Charge transfer with seven strictly correlated electrons on 9 sites of a square lattice

A finite lattice model has seven electrons, at most two per site. The sites are A (0,0), B (1,0), C (2,0), D (0,1), E (1,1), F (2,1), G (0,2), H (1,2), J (2,2):

  A B C
  D E F
  G H J

The Coulomb pair energy 60/r is rounded to w = 60, 42, 30, 27, 21 at squared distances r² = 1, 2, 4, 5, 8. A pair on one site has w = 120. For 0 ≤ x ≤ 1 the mean occupations are ρ = A x, B 0.2 + x, C 0.6, D 0.6, E 0.8, F 1.6 − x, G 1.8 − x, H 0.4 + x, J 1 − x. A plan is a mixture of configurations (lists of occupied sites) with these means, and V(x) is the least mean repulsion of any plan.

The pair energies are
    A   B   C   D   E   F   G   H   J
A 120  60  30  60  42  27  30  27  21
B     120  60  42  60  42  27  30  27
C         120  27  42  60  21  27  30
D             120  60  30  60  42  27
E                 120  60  42  60  42
F                     120  27  42  60
G                         120  60  30
H                             120  60
J                                 120

Lower bounds. For a potential u on the sites, let c be the least of repulsion minus summed u over the 2304 configurations. Averaging over a plan gives V(x) ≥ c + Σ u_i ρ_i(x), a line of slope u_A + u_B + u_H − u_F − u_G − u_J. Each u below is optimal at the stated x, and a configuration that attains c is in brackets.
1. At x = 0, u = (0, 48, 57, 90, 153, 180, 144, 135, 96) has c = 951 − 897 = 54 (AEFFGGJ) and Σuρ = 917.4 − 237x, so V ≥ 971.4 − 237x.
2. At x = 1, u = (51, 120, 27, 81, 126, 48, 51, 114, 0) has c = 987 − 648 = 339 (ABBDFHH) and Σuρ = 403.8 + 186x, so V ≥ 742.8 + 186x.
3. Lines 1 and 2 cross at x ≈ 0.54, where u = (0, 45, 0, 54, 99, 72, 75, 78, 9) has c = 894 − 396 = 498 (ABDFFGH) and Σuρ = 411 − 33x, so V ≥ 909 − 33x.
4. Lines 1 and 3 cross at x ≈ 0.31, where u = (0, 60, 39, 78, 138, 126, 117, 114, 51) has c = 897 − 651 = 246 (ACEFGGH) and Σuρ = 701.4 − 120x, so V ≥ 947.4 − 120x.
5. Lines 2 and 3 cross at x ≈ 0.76, where u = (9, 54, 0, 54, 99, 48, 66, 96, 0) has c = 831 − 327 = 504 (ABCDFGH) and Σuρ = 356.4 + 45x, so V ≥ 860.4 + 45x.
6. Lines 1 and 4 cross at x ≈ 0.21, where u = (0, 63, 42, 84, 144, 141, 123, 114, 66) has c = 834 − 639 = 195 (ACEFGGJ) and Σuρ = 762 − 153x, so V ≥ 957 − 153x.
7. Lines 3 and 4 cross at x ≈ 0.44, where u = (0, 51, 12, 54, 111, 96, 81, 84, 21) has c = 894 − 462 = 432 (ABDFFGH) and Σuρ = 492.6 − 63x, so V ≥ 924.6 − 63x.
8. Lines 3 and 5 cross at x ≈ 0.62, where u = (0, 45, 0, 45, 90, 48, 66, 87, 0) has c = 831 − 291 = 540 (ABCDFGH) and Σuρ = 338.4 + 18x, so V ≥ 878.4 + 18x.
9. Lines 2 and 5 cross at x ≈ 0.83, where u = (27, 87, 18, 72, 117, 48, 51, 114, 0) has c = 831 − 417 = 414 (ABCDFGH) and Σuρ = 379.2 + 129x, so V ≥ 793.2 + 129x.
10. Lines 1 and 6 cross at x ≈ 0.17, where u = (0, 48, 51, 84, 147, 168, 138, 129, 84) has c = 834 − 726 = 108 (ACEFGGJ) and Σuρ = 861 − 213x, so V ≥ 969 − 213x.
11. Lines 4 and 6 cross at x ≈ 0.29, where u = (0, 63, 42, 81, 141, 138, 120, 114, 63) has c = 834 − 624 = 210 (ACEFGGJ) and Σuρ = 744.6 − 144x, so V ≥ 954.6 − 144x.
12. Lines 3 and 7 cross at x = 0.52, where u = (0, 45, 6, 54, 105, 84, 75, 78, 15) has c = 894 − 420 = 474 (ABDFFGH) and Σuρ = 444.6 − 51x, so V ≥ 918.6 − 51x.
13. Lines 2 and 9 cross at x ≈ 0.88, where u = (36, 105, 27, 81, 126, 48, 51, 114, 0) has c = 909 − 540 = 369 (ABCDEGH) and Σuρ = 400.8 + 156x, so V ≥ 769.8 + 156x.

Upper bounds. At both ends, and wherever the highest line changes, a plan attains it:
x = 0: 0.2 BDFFGHJ + 0.2 CDEFGGJ + 0.2 CEFFGGJ + 0.2 CEFGGHJ + 0.2 DEFFGGJ costs 0.2·927 + 0.2·918 + 0.2·1008 + 0.2·963 + 0.2·1041 = 971.4.
Lines 1 and 10, x = 2.4/24 = 0.1: 0.3 CDEFGGJ + 0.2 BDFFGHJ + 0.1 AEFFGGJ + 0.1 BEFFGGJ + 0.1 CDEFGHJ + 0.1 CEFFGGH + 0.1 CEFGGHJ costs 0.3·918 + 0.2·927 + 0.1·951 + 0.1·999 + 0.1·909 + 0.1·1047 + 0.1·963 = 947.7.
Lines 10 and 6, x = 12/60 = 0.2: 0.2 ACEFGGJ + 0.2 BDFFGHJ + 0.2 BEFFGGH + 0.2 CDEFGGJ + 0.2 CDEFGHJ costs 0.2·834 + 0.2·927 + 0.2·1044 + 0.2·918 + 0.2·909 = 926.4.
Lines 6 and 11, x = 2.4/9 = 4/15: 4/15 ACEFGGJ + 4/15 CDEFGHJ + 2/15 BDFFGGH + 1/15 BCEFGGJ + 1/15 BDEFFGH + 1/15 BDEFGHJ + 1/15 BDFFGHJ + 1/15 BEFFGGH costs (4/15)·834 + (4/15)·909 + (2/15)·984 + (1/15)·897 + (1/15)·1005 + (1/15)·930 + (1/15)·927 + (1/15)·1044 = 916.2.
Lines 11 and 4, x = 7.2/24 = 0.3: 0.3 ACEFGGJ + 0.2 CDEFGHJ + 0.1 BCDFGHJ + 0.1 BDEFFGH + 0.1 BDEFGHJ + 0.1 BDFFGGH + 0.1 BEFFGGH costs 0.3·834 + 0.2·909 + 0.1·831 + 0.1·1005 + 0.1·930 + 0.1·984 + 0.1·1044 = 911.4.
Lines 4 and 7, x = 22.8/57 = 0.4: 0.2 ACEFGGH + 0.2 ACEFGGJ + 0.2 BCDFGHJ + 0.2 BDEFFGH + 0.2 BDEFGHJ costs 0.2·897 + 0.2·834 + 0.2·831 + 0.2·1005 + 0.2·930 = 899.4.
Lines 7 and 12, x = 6/12 = 0.5: 0.2 ACEFGGH + 0.2 BCDEFGH + 0.2 BDEFGHJ + 0.1 ABDFFGH + 0.1 ABEFGHJ + 0.1 ACEFGGJ + 0.1 BCDFGHJ costs 0.2·897 + 0.2·921 + 0.2·930 + 0.1·894 + 0.1·876 + 0.1·834 + 0.1·831 = 893.1.
Lines 12 and 3, x = 9.6/18 = 8/15: 0.2 ACEFGGH + 0.2 BCDEFGH + 2/15 ABEFGHJ + 2/15 BCDFGHJ + 2/15 BDEFGHJ + 1/15 ABDFFGH + 1/15 ABEFGGJ + 1/15 ACDEFGH costs 0.2·897 + 0.2·921 + (2/15)·876 + (2/15)·831 + (2/15)·930 + (1/15)·894 + (1/15)·873 + (1/15)·876 = 891.4.
Lines 3 and 8, x = 30.6/51 = 0.6: 0.2 ABEFGGH + 0.2 ABEFGHJ + 0.2 ACDEFGH + 0.2 BCDEFGH + 0.2 BCDFGHJ costs 0.2·942 + 0.2·876 + 0.2·876 + 0.2·921 + 0.2·831 = 889.2.
Lines 8 and 5, x = 18/27 = 2/3: 4/15 BCDEFGH + 0.2 ABEFGHJ + 2/15 ABEFGGH + 2/15 ACDEFGH + 1/15 ABCDFGH + 1/15 ABCEGHJ + 1/15 ABDFGHJ + 1/15 BCDFGHH costs (4/15)·921 + 0.2·876 + (2/15)·942 + (2/15)·876 + (1/15)·831 + (1/15)·828 + (1/15)·831 + (1/15)·918 = 890.4.
Lines 5 and 9, x = 67.2/84 = 0.8: 0.2 ABCEFGH + 0.2 ABCEGHJ + 0.2 ABDEFGH + 0.2 ABDFGHH + 0.2 BCDEFGH costs 0.2·876 + 0.2·828 + 0.2·930 + 0.2·927 + 0.2·921 = 896.4.
Lines 9 and 13, x = 23.4/27 = 13/15: 1/3 ABDEFGH + 2/15 ABCEFGH + 2/15 ABCEGHH + 2/15 ABCEGHJ + 1/15 ABCDFGH + 1/15 ABCDFHH + 1/15 BBDFGHH + 1/15 BCDEFGH costs (1/3)·930 + (2/15)·876 + (2/15)·942 + (2/15)·828 + (1/15)·831 + (1/15)·894 + (1/15)·987 + (1/15)·921 = 905.
Lines 13 and 2, x = 27/30 = 0.9: 0.3 ABDEFGH + 0.2 ABCEFGH + 0.1 ABCDEGH + 0.1 ABCDFHH + 0.1 ABCEGHH + 0.1 ABCEGHJ + 0.1 BBDFGHH costs 0.3·930 + 0.2·876 + 0.1·909 + 0.1·894 + 0.1·942 + 0.1·828 + 0.1·987 = 910.2.
x = 1: 0.2 ABBDFHH + 0.2 ABCDEGH + 0.2 ABCEFGH + 0.2 ABCEGHH + 0.2 ABDEFGH costs 0.2·987 + 0.2·909 + 0.2·876 + 0.2·942 + 0.2·930 = 928.8.
Mixing neighbouring plans attains it in between, so V is exact throughout. Its greatest sag below its end-to-end chord is 57.28, and relative to that the largest gap was 84% with 2 lines, 21% with 3, 18% with 4, 5.0% with 5 to 8, 3.0% with 9 and 0.83% with 10 to 12.

At a kink two potentials are optimal, so their difference stops a combination of counts n from fluctuating:
x | slope | in every optimal plan
0.1 | −237 → −213 | n(AB) − n(FJ) = −2
0.2 | −213 → −153 | 10n(B) + 5n(AD) + 4n(E) + 2n(C) − n(J) − 4n(F) = 6, and also n(BC) = 1
4/15 | −153 → −144 | n(ABCH) = 2
0.3 | −144 → −120 | n(AH) − 3n(FJ) = −5
0.4 | −120 → −63 | 10n(A) + 7n(B) + 2n(D) + n(CE) − 2n(G) = 8, and also n(AB) = 1
0.5 | −63 → −51 | n(AD) − n(F) = 0
8/15 | −51 → −33 | 2n(F) + n(CEJ) = 4
0.6 | −33 → 18 | 6n(H) + 3n(ABC) − 5n(F) = 7, and also n(F) = 1
2/3 | 18 → 45 | n(CFGJ) = 3
0.8 | 45 → 129 | 5n(B) − 6n(FJ) − 11n(G) = −12, and also n(B) = 1
13/15 | 129 → 156 | 2n(B) + n(ACDE) = 5
0.9 | 156 → 186 | n(AB) = 2
For any bias b between 45 and 129, V(x) − bx is least at x = 0.8.